Conditions for an energy difference from 2-RDM bounds: 8 electrons in 6 orbitals of difluorosilylene with its Si–F3 bond stretched to 2.20 Å

Difluorosilylene (F₂Si, SMILES F[Si]F, with its heavy atoms numbered from the left), with its Si–F3 bond stretched from 1.62 to 2.20 Å. It lies in the xy plane. We keep 8 electrons in 6 localized RHF/6-31G orbitals, and freeze the other 24. Filled in the mean field: 1 = s(Si), 2 = p(F3), 3 = pz(F3), 4 = σ(Si–F3). Empty: 5 = pz(Si), 6 = σ*(Si–F3).

H = Σ h_pq E_pq + ½ Σ (pq|rs)(E_pq E_rs − δ_qr E_ps), where E_pq = a_p†a_q + b_p†b_q, and a and b annihilate up and down electrons. Our bounds are for this finite model, defined by these rounded integrals, with h_pq = h_qp, (pq|rs) = (qp|rs) = (rs|pq) and all others zero. Repulsion integrals under 2 were replaced by their mean field. All energies are in millihartree.
h11 = −2358, h22 = −4706, h33 = −4682, h44 = −4737, h55 = −2103, h66 = −2613, h12 = 8, h14 = −113, h16 = −322, h24 = 6, h26 = −89, h35 = 349, h46 = 800
(11|11) = 455, (11|22) = 209, (11|33) = 211, (11|44) = 254, (11|55) = 372, (11|66) = 356, (22|22) = 872, (22|33) = 780, (22|44) = 722, (22|55) = 227, (22|66) = 346, (33|33) = 858, (33|44) = 717, (33|55) = 231, (33|66) = 345, (44|44) = 799, (44|55) = 264, (44|66) = 396, (55|55) = 370, (55|66) = 322, (66|66) = 368
(14|14) = 9, (15|15) = 74, (16|16) = 65, (23|23) = 43, (24|24) = 54, (26|26) = 10, (34|34) = 54, (35|35) = 16, (36|36) = 10, (45|45) = 4, (46|46) = 98, (56|56) = 19
(11|14) = −4, (11|16) = −10, (11|24) = −4, (11|26) = −5, (11|35) = 18, (11|46) = 50, (22|14) = 6, (22|16) = 53, (22|26) = 23, (22|35) = −82, (22|46) = −186, (33|14) = 6, (33|16) = 52, (33|26) = 20, (33|35) = −93, (33|46) = −183, (44|14) = 14, (44|16) = 64, (44|26) = 17, (44|35) = −65, (44|46) = −177, (55|14) = 5, (55|16) = 6, (55|26) = −2, (55|35) = 15, (55|46) = 34, (66|14) = 8, (66|16) = 17, (66|24) = −4, (66|35) = −6, (66|46) = −6
(12|16) = −3, (13|15) = 8, (13|56) = 2, (14|16) = 21, (14|46) = 6, (15|25) = 2, (15|34) = 6, (15|36) = 2, (15|45) = 4, (15|56) = 8, (16|24) = −2, (16|26) = 2, (16|35) = −4, (16|46) = −8, (23|25) = −6, (24|26) = −18, (26|35) = −3, (26|46) = −9, (34|36) = −18, (34|45) = −4, (34|56) = 8, (35|46) = 32, (36|45) = 4, (36|56) = 2, (45|56) = 6

Let Δ be the energy of the lowest doublet with 7 electrons less that of the lowest singlet with 8, which is an ionization energy within these orbitals. The difference of two lower bounds only estimates Δ. A rigorous window takes each lower bound against the other state's upper bound, so its width is the sum of the two gaps. Which conditions narrow it? The variational 2-RDM (two-electron reduced density matrix) lower bound, or bootstrap, is a semidefinite program. Its unknowns are the one- and two-body moments (expectation values), and it minimizes ⟨H⟩ under conditions that the true state meets. The moments that it finds, the minimizer, need not be those of any state. They can be taken real, and averaged over spin rotations and the changes of orbitals' signs that leave H unchanged. For an open shell, averaging over rotations makes the program smaller but the bound weaker. We start with the sum rules ⟨N⟩ = 8, ⟨E_pq N⟩ = 8⟨E_pq⟩ and ⟨S²⟩ = 0 for the singlet, or ⟨N⟩ = 7, ⟨E_pq N⟩ = 7⟨E_pq⟩ and ⟨S²⟩ = ¾ for the doublet, and with ⟨O†O⟩ ≥ 0 for every O that removes two electrons (the P condition), adds two (Q) or moves one (G). At each step we try further conditions, going on to larger ones, up to a limit, if none gains much. We shortlist them by their results, and from that list keep for both states the cheapest that narrows the window at least three quarters as much as the best. Where a cost differs between the states we give the larger.

For orbital 1, say, α1 = a1†a1, β1 = b1†b1, α1′ = 1 − α1, n1 = E11, m1 = 2 − n1, q1 = n1 − 1, S1 is its spin, and z1, s1 and d1 project on zero, single and double occupation. Numbers are computed in floating point unless they are called proved. Proved bounds are rounded outwards. Unproved energies and gains can be off by 1 in their last digit, as we round them so that they add up. Working uses the printed numbers, an expectation value given without working uses the unrounded moments, and a 0 may be a small number rounded.

The upper bounds come from trial states. Their main configurations are given as the number of electrons in each orbital, with their weights rounded down.
With 8 electrons, the lowest singlet eigenvector is at −18757.355, with 222200 96.0%, 022220 1.3%, 222002 0.63%, 022202 0.53%, 221111 0.47%, 221210 0.40%.
With 7 electrons, the lowest doublet eigenvector is at −18332.729, with 212200 84.9%, 212101 6.3%, 112201 4.5%, 012220 1.3%, 211210 1.2%, 012202 0.65%.
They put Δ at 424.626.

Step 1. P, Q and G leave gaps of 1.190 and 1.608. So the difference of the two lower bounds has an error of −0.418, and the window on Δ has width 2.798.

We look at the singlet. We show a few of the moments, rounded, in units of 10⁻⁴. We mostly pick ones that differ a lot from the trial state's, or that a test below depends on.
moment | meaning | trial state | minimizer
m1m3 | holes in s(Si) times holes in pz(F3) | 12 | 135
m1m4 | holes in s(Si) times holes in σ(Si–F3) | 21 | 153
m1n5 | holes in s(Si) times electrons in pz(Si) | 570 | 763
m1n6 | holes in s(Si) times electrons in σ*(Si–F3) | 266 | 408
n5n6 | electrons in pz(Si) times electrons in σ*(Si–F3) | 76 | 318
E61² | a pair from s(Si) to σ*(Si–F3) | −1454 | −1635
E64² | a pair from σ(Si–F3) to σ*(Si–F3) | −1570 | −1652
Against the trial state, the minimizer changes the terms of H that move no electrons by +1.69. Among the others, it saves most on moving a pair from s(Si) to σ*(Si–F3) (−1.18), then a pair from σ(Si–F3) to σ*(Si–F3) (−0.81), then a pair from s(Si) to pz(Si) (−0.54).
With K = n5 + n6 electrons excited, ⟨K(K − 1)⟩/⟨K⟩ would be 1 for double excitations alone. It is 0.97 in the trial state and 1.50 in the minimizer, whose excitations come in larger bunches.

To find the numbered tests, we scan thousands of simple inequalities at the minimizer, and pick a few that it breaks, favouring short ones with a large estimated gain.

Erdahl's T1 condition is ⟨O†O + OO†⟩ ≥ 0 for any sum O of products of three annihilators. The three-body terms cancel.
(1) This tests the amplitude for moving a pair from pz(Si) to σ*(Si–F3) with the T1 operators u = a1a5b5, v = a1a6b6 and w = a1a4b4, writing (u,v) for ⟨u†v + vu†⟩.
(u,u) = ⟨α1α5β5 + α1′α5′β5′⟩ = ⟨½ m1 + d5 − ½ m1n5⟩ = ½(450) + 176 − ½(763) = 19.5
(v,v) = ⟨α1α6β6 + α1′α6′β6′⟩ = ⟨½ m1 + d6 − ½ m1n6⟩ = ½(450) + 153 − ½(408) = 174
(w,w) = ⟨α1α4β4 + α1′α4′β4′⟩ = ⟨1 − ½ m1 − m4 + z4 + ½ m1m4⟩ = 10000 − ½(450) − 232 + 74 + ½(153) = 9693.5
(u,v) = ⟨a6†b6†b5a5⟩ = ⟨½ E65²⟩ = ½(196) = 98
(u,w) = ⟨a5†b5†b4a4⟩ = ⟨½ E54²⟩ = ½(−33) = −16.5
(v,w) = ⟨a6†b6†b4a4⟩ = ⟨½ E64²⟩ = ½(−1652) = −826
For O = 18u − 12v − w, (O,O) = 324(19.5) + 144(174) + 9693.5 − 432(98) − 36(−16.5) + 24(−826) = −20498.5, which is impossible. The trial state gives 4463. Mixing in 20498.5/24961.5 ≈ 82% of the trial state would repair it, so alone it can close at most that much of the gap.

We look at the doublet.
moment | meaning | trial state | minimizer
d5 | pz(Si) doubly occupied | 143 | 151
n6 | electrons in σ*(Si–F3) | 1279 | 1250
q2 | excess electrons in p(F3) | 45 | 369
s2 | p(F3) singly occupied | 9943 | 9621
E64² | a pair from σ(Si–F3) to σ*(Si–F3) | 324 | −33
Against the trial state, the minimizer changes the terms of H that move no electrons by −1.70. Among the others, it saves most on moving a pair from σ(Si–F3) to σ*(Si–F3) (−3.49), then two electrons from pz(F3) and σ(Si–F3) to pz(Si) and σ*(Si–F3) (−2.34).

(2) This tests the amplitude for moving an electron from σ(Si–F3) to p(F3) with the T1 operators u = a1a4a6 and v = a1a2a6.
(u,u) = ⟨α1α4α6 + α1′α4′α6′⟩ = ⟨½ n6 + ¼ m1m4 − ¼ m1n6 − ¼ m4n6 + ⅓ S1·S4 + ⅓ S1·S6 + ⅓ S4·S6⟩ = ½(1250) + ¼(99) − ¼(784) − ¼(715) + ⅓(−11) + ⅓(−342) + ⅓(−483) ≈ −3.7, which is already impossible
(v,v) = ⟨α1α2α6 + α1′α2′α6′⟩ = ⟨¼ m1 + ¼ n6 − ¼ m1q2 − ¼ m1n6 + ¼ q2n6 + ⅓ S1·S2 + ⅓ S1·S6 + ⅓ S2·S6⟩ = ¼(971) + ¼(1250) − ¼(292) − ¼(784) + ¼(101) + ⅓(−58) + ⅓(−342) + ⅓(139) = 224.5
(u,v) = ⟨−a2†a4α1′ + a2†a4α6⟩ = ⟨−⅙ E24m1 + ⅙ E24n6 − ⅙ E21E14 − ⅙ E64E26⟩ = −⅙(−35) + ⅙(72) − ⅙(5) − ⅙(−102) = 34
For O = 7u − v, (O,O) = 49(−3.7) + 224.5 − 14(34) ≈ −433, which is impossible. The trial state gives 128.

(3) An odd number of electrons in pz(F3) leaves a net spin. With Y = m3 − 1 and T = S3 + 2 S5, Y + 2Tz is odd, so its square is at least 1, and averaging over rotations gives 3Y² + 4T² ≥ 3.
⟨Y²⟩ = ⟨1 − m3 + 2 z3⟩ = 10000 − 382 + 2(2) = 9622
⟨T²⟩ = ⟨¾ s3 + 3 s5 + 4 S3·S5⟩ = ¾(378) + 3(126) + 4(−110) = 221.5
⟨3Y² + 4T² − 3⟩ = 3(9622) + 4(221.5) − 30000 = −248, which is impossible. The trial state gives 6.2.

T2 is like T1, but for products of a creator followed by two annihilators. Braces limit O to some orbitals. Three sets in braces give the orbitals for each of O's three factors. Doublet or quartet limits O to that spin. We can ask that a few orbitals have a positive reduced density matrix, with only the electron numbers and spins that the other orbitals can complete. Its higher moments are new unknowns, shared with any other condition on those orbitals.
A condition's cost is its number of Lagrange multipliers: one for an equation or inequality, and r(r + 1)/2 for each spin block with r rows, which makes 2034 for P, Q and G. Its gain is the rise in the bound when we add it and solve again.
To search for good orbitals for a type of condition, we estimate the gains of many choices for one state, solve with up to three of the most promising, and list the best for that state. Other candidates may just take the orbitals of a numbered test. In all we solve with 17 conditions, and list 10.
condition | cost | singlet's gain | doublet's gain | error | width
(1) alone | 1 | 0.136 | 0.000 | −0.554 | 2.662
(3) alone | 1 | 0.000 | 0.004 | −0.414 | 2.794
(2) with any coefficients | 3 | 0.000 | 0.072 | −0.346 | 2.726
(1) with any coefficients | 6 | 0.136 | 0.000 | −0.554 | 2.662
T1 on {1}{6}{2,4} | 13 | 0.000 | 0.072 | −0.346 | 2.726
density matrix of {3,5} | 15 | 0.001 | 0.004 | −0.415 | 2.793
quartet T2 on {1,4,6} | 45 | 0.339 | 0.168 | −0.589 | 2.291
doublet T2 on {3,5}†{3,5}{4,6} | 136 | 0.000 | 0.026 | −0.392 | 2.772
quartet T2 on {1,4,6}†{1,5,6}{4,5,6} | 171 | 0.408 | 0.168 | −0.658 | 2.222
T1 on {1,4,5,6} | 220 | 0.579 | 0.260 | −0.737 | 1.959
We keep T1 on {1,4,5,6}, and the gaps become 0.611 and 1.348. The window is narrower, but the two errors cancel less well than before.

Step 2. The doublet has the larger gap.
moment | meaning | trial state | minimizer
d5 | pz(Si) doubly occupied | 143 | 149
q2 | excess electrons in p(F3) | 45 | 353
s2 | p(F3) singly occupied | 9943 | 9634
S3·S5 | spin correlation of pz(F3) and pz(Si) | −105 | −115
E64² | a pair from σ(Si–F3) to σ*(Si–F3) | 324 | 62

The negative eigenvalues of the whole T1 matrix, over spin orbitals, add up to −190 in those units, with most weight on products of the orbitals 156 (15%), 146 (12%), 126 (10%) and 135 (9%). Those of T2 add up to −1533, led by 5†15 (7%), 5†35 (5%), 1†15 (5%) and 6†26 (4%).

(4) W = 3 S3·S5 − S2·S5 vanishes unless pz(Si) has an unpaired electron. If only orbital 3 has one too, W ≥ −9/4, and if only 2 has, W ≥ −¼. If both have, W is ½ in the quartet and −½ ± ½√13 in the doublets. So, rounding down, W ≥ −(19/8) s5.
⟨(19/8) s5 + 3 S3·S5 − S2·S5⟩ = (19/8)(124) + 3(−115) − 15 = −65.5, which is impossible. The trial state gives 14.6. So alone it can close at most 65.5/80.1 ≈ 82% of the gap.

(5) An odd number of electrons in pz(F3) and σ(Si–F3) leaves a net spin. With Y = m3 + m4 − 1 and T = S3 + S4 + 2 S5, Y + 2Tz is odd, so 3Y² + 4T² ≥ 3.
⟨Y²⟩ = ⟨1 − m3 − m4 + 2 z3 + 2 z4 + 2 m3m4⟩ = 10000 − 374 − 687 + 2(3) + 2(5) + 2(18) = 8991
⟨T²⟩ = ⟨¾ s3 + ¾ s4 + 3 s5 + 2 S3·S4 + 4 S3·S5 + 4 S4·S5⟩ = ¾(369) + ¾(678) + 3(124) + 2(−1) + 4(−115) + 4(0) ≈ 695
⟨3Y² + 4T² − 3⟩ = 3(8991) + 4(695) − 30000 = −247, which is impossible. The trial state gives 41.

T2′ extends T2 by letting each of its two squares add its own single annihilators, on any of the same orbitals, to O.
We solve with 32 conditions, and list 10. From a long list like this one we also drop some at random, but never the best of all for that state.
condition | cost | singlet's gain | doublet's gain | error | width
(5) alone | 1 | 0.000 | 0.010 | −0.727 | 1.949
(4) alone | 1 | 0.000 | 0.012 | −0.725 | 1.947
(5) for every choice of orbitals | 60 | 0.007 | 0.010 | −0.734 | 1.942
density matrix of {1,4,6} | 104 | 0.098 | 0.194 | −0.641 | 1.667
(4) for every choice of orbitals | 120 | 0.000 | 0.012 | −0.725 | 1.947
T1 on {1,4}{3,5}{1,2,4,6} | 355 | 0.130 | 0.132 | −0.735 | 1.697
T2′ on {1,4,6}†{1,6}{1,4,6} | 510 | 0.062 | 0.107 | −0.692 | 1.790
quartet T2 on {1,3,4,6}†{1,4,5,6}{3,4,5,6} | 820 | 0.135 | 0.127 | −0.745 | 1.697
T1 on {1,3,4,5,6} | 875 | 0.271 | 0.190 | −0.818 | 1.498
T1 on {1,4,5}{1,3,4,5}{2,3,4,5,6} | 1411 | 0.138 | 0.290 | −0.585 | 1.531
We keep T1 on {1,3,4,5,6}, and the gaps become 0.340 and 1.158. The window is narrower, but the two errors cancel less well than before.

Step 3. The doublet has the larger gap.
moment | meaning | trial state | minimizer
n6 | electrons in σ*(Si–F3) | 1279 | 1259
q2 | excess electrons in p(F3) | 45 | 318
s2 | p(F3) singly occupied | 9943 | 9669
S3·S5 | spin correlation of pz(F3) and pz(Si) | −105 | −114
E64² | a pair from σ(Si–F3) to σ*(Si–F3) | 324 | 75

(6) An odd number of electrons in pz(F3) and σ(Si–F3) leaves a net spin. With Y = m3 + m4 − 1 and T = S3 − S4 + 2 S5, Y + 2Tz is odd, so 3Y² + 4T² ≥ 3.
⟨Y²⟩ = ⟨1 − m3 − m4 + 2 z3 + 2 z4 + 2 m3m4⟩ = 10000 − 345 − 685 + 2(2) + 2(4) + 2(18) = 9018
⟨T²⟩ = ⟨¾ s3 + ¾ s4 + 3 s5 − 2 S3·S4 + 4 S3·S5 − 4 S4·S5⟩ = ¾(340) + ¾(678) + 3(128) − 2(−1) + 4(−114) − 4(−1) = 697.5
⟨3Y² + 4T² − 3⟩ = 3(9018) + 4(697.5) − 30000 = −156, which is impossible. The trial state gives 45. So alone it can close at most 156/201 ≈ 78% of the gap.

(7) This tests the amplitude for moving an electron from σ(Si–F3) to p(F3) with the T1 operators u = a1a4a6, v = a1a2a6 and w = a3a4a5.
(u,u) = ⟨α1α4α6 + α1′α4′α6′⟩ = ⟨½ n6 + ¼ m1m4 − ¼ m1n6 − ¼ m4n6 + ⅓ S1·S4 + ⅓ S1·S6 + ⅓ S4·S6⟩ = 1
(v,v) = ⟨α1α2α6 + α1′α2′α6′⟩ = ⟨¼ m1 + ¼ n6 − ¼ m1q2 − ¼ m1n6 + ¼ q2n6 + ⅓ S1·S2 + ⅓ S1·S6 + ⅓ S2·S6⟩ = 228
(w,w) = ⟨α3α4α5 + α3′α4′α5′⟩ = ⟨½ n5 + ¼ m3m4 − ¼ m3n5 − ¼ m4n5 + ⅓ S3·S4 + ⅓ S3·S5 + ⅓ S4·S5⟩ = 99
(u,v) = ⟨−a2†a4α1′ + a2†a4α6⟩ = ⟨−⅙ E24m1 + ⅙ E24n6 − ⅙ E21E14 − ⅙ E64E26⟩ = 31
(u,w) = ⟨a1†a6†a5a3⟩ = ⟨⅙ E13E65 − ⅙ E63E15⟩ = −8
(v,w) = 0
For O = 10u − v + w, (O,O) = 100(1) + 228 + 99 − 20(31) + 20(−8) − 2(0) = −353, which is impossible. The trial state gives 272. So alone it can close at most 353/625 ≈ 56% of the gap.

We solve with 16 conditions, and list 10.
condition | cost | singlet's gain | doublet's gain | error | width
(7) alone | 1 | 0.000 | 0.040 | −0.778 | 1.458
(6) alone | 1 | 0.000 | 0.009 | −0.809 | 1.489
(6) for every choice of orbitals | 120 | 0.000 | 0.009 | −0.809 | 1.489
T1 on {1,3}{2,4}{5,6} | 172 | 0.000 | 0.043 | −0.775 | 1.455
density matrix of {1,2,4,6} | 846 | 0.059 | 0.740 | −0.137 | 0.699
quartet T2 on {1,5,6}†{1,3,4,5}{2,3,4,5,6} | 903 | 0.045 | 0.179 | −0.684 | 1.274
T2 on {1,4,6}†{1,4,6}{2,4,6} | 1074 | 0.037 | 0.184 | −0.671 | 1.277
quartet T2 on {1,2,4,5,6} | 1275 | 0.042 | 0.241 | −0.619 | 1.215
T1 on {1,5,6}{1,4,5,6}{2,3,4,5,6} | 1411 | 0.039 | 0.150 | −0.707 | 1.309
all of T1 | 2695 | 0.121 | 0.213 | −0.726 | 1.164
We keep the density matrix of {1,2,4,6}, and the gaps become 0.281 and 0.418.

Step 4. The doublet has the larger gap. The unit is now 10⁻⁵.
moment | meaning | trial state | minimizer
n5 | electrons in pz(Si) | 4267 | 4203
q2 | excess electrons in p(F3) | 449 | 3891
s2 | p(F3) singly occupied | 99435 | 95995
E53m3 | an electron from pz(F3) to pz(Si), times holes in pz(F3) | −96 | −307
E53E64 | electrons from pz(F3) to pz(Si) and from σ(Si–F3) to σ*(Si–F3) | 4401 | 2507

(8) This tests the amplitude for moving an electron from pz(F3) to pz(Si) with the T2 operators u = b5†a3a5 and v = b3†a3a5.
(u,u) = ⟨α3α5β5′ + α3′α5′β5⟩ = ⟨½ n5 − d5 + ⅔ S3·S5⟩ = ½(4203) − 1440 + ⅔(−997) ≈ −3.2, which is already impossible
(v,v) = ⟨α3β3′α5 + α3′β3α5′⟩ = ⟨½ m3 − z3 + ⅔ S3·S5⟩ = ½(4520) − 32 + ⅔(−997) ≈ 1563
(u,v) = ⟨b5†b3α3′ − b5†b3α5⟩ = ⟨−½ E53n5 + ½ E53m3⟩ = −½(10) + ½(−307) = −158.5
For O = 10u + v, (O,O) = 100(−3.2) + 1563 + 20(−158.5) = −1927, which is impossible. The trial state gives 259.

We solve with 13 conditions, and list 9.
condition | cost | singlet's gain | doublet's gain | error | width
(8) alone | 1 | 0.000 | 0.003 | −0.134 | 0.696
density matrix of {1,2,3,5} | 846 | 0.052 | 0.105 | −0.084 | 0.542
T1 on {1,2,4,5,6} | 875 | 0.005 | 0.007 | −0.135 | 0.687
T1 on {1,5}{1,4,5,6}{2,3,4,5,6} | 1008 | 0.005 | 0.008 | −0.134 | 0.686
quartet T2 on {1,2,3,4,5,6}†{1,4,5,6}{3,4,5,6} | 1830 | 0.089 | 0.032 | −0.194 | 0.578
quartet T2 on {1,3,5,6}†{1,3,4,5,6}{2,3,4,5,6} | 1830 | 0.091 | 0.037 | −0.191 | 0.571
all of T1 | 2695 | 0.100 | 0.057 | −0.180 | 0.542
doublet T2 on {1,3,4,5,6}†{1,5}{1,2,3,5,6} | 3240 | 0.016 | 0.040 | −0.113 | 0.643
doublet T2 on {1,3,5,6}†{1,3,5,6}{2,3,5,6} | 4278 | 0.008 | 0.055 | −0.090 | 0.636
We keep the density matrix of {1,2,3,5}, and the gaps become 0.229 and 0.313.

Step 5. The doublet has the larger gap. The unit is now 10⁻⁴.
moment | meaning | trial state | minimizer
m3 | holes in pz(F3) | 142 | 376
q2 | excess electrons in p(F3) | 45 | 301
s2 | p(F3) singly occupied | 9943 | 9688
E64² | a pair from σ(Si–F3) to σ*(Si–F3) | 324 | 291
E53E64 | electrons from pz(F3) to pz(Si) and from σ(Si–F3) to σ*(Si–F3) | 440 | 271

We solve with 5 conditions, and list 4.
condition | cost | singlet's gain | doublet's gain | error | width
density matrix of {1,2,5,6} | 846 | 0.051 | 0.056 | −0.079 | 0.435
all of T1 | 2695 | 0.066 | 0.048 | −0.102 | 0.428
quartet T2 | 4095 | 0.099 | 0.012 | −0.171 | 0.431
doublet T2 on {1,2,3,4,5,6}†{1,4,5}{1,3,4,5,6} | 8001 | 0.057 | 0.001 | −0.140 | 0.484
We keep the density matrix of {1,2,5,6}, and the gaps become 0.178 and 0.257.

In one more step we find no promising test that differs much from the earlier ones. We solve with 4 conditions, but the one that we would keep narrows the window by only 14%. We stop without it.

For comparison, P, Q and G would leave 0.219 and 0.945 with all of T1 at a cost of 2695, or 0.003 and 0.099 with all of T2′ at a cost of 30201.

For the member of the multiplet with Sz = S, which S₊ annihilates, instead of the average over rotations, P, Q and G alone would cost 5772 and leave an energy gap of 0.800 for the doublet.

For the conditions that we kept, the Lagrange multipliers write H as a constant plus terms with nonnegative expectation values (a sum-of-squares certificate, too long to print). Rounding them and the trial states, checking in exact arithmetic and rounding the result outwards proves −18757.533 ≤ E(singlet) ≤ −18757.354 and −18332.987 ≤ E(doublet) ≤ −18332.729.
So 424.367 ≤ Δ ≤ 424.804.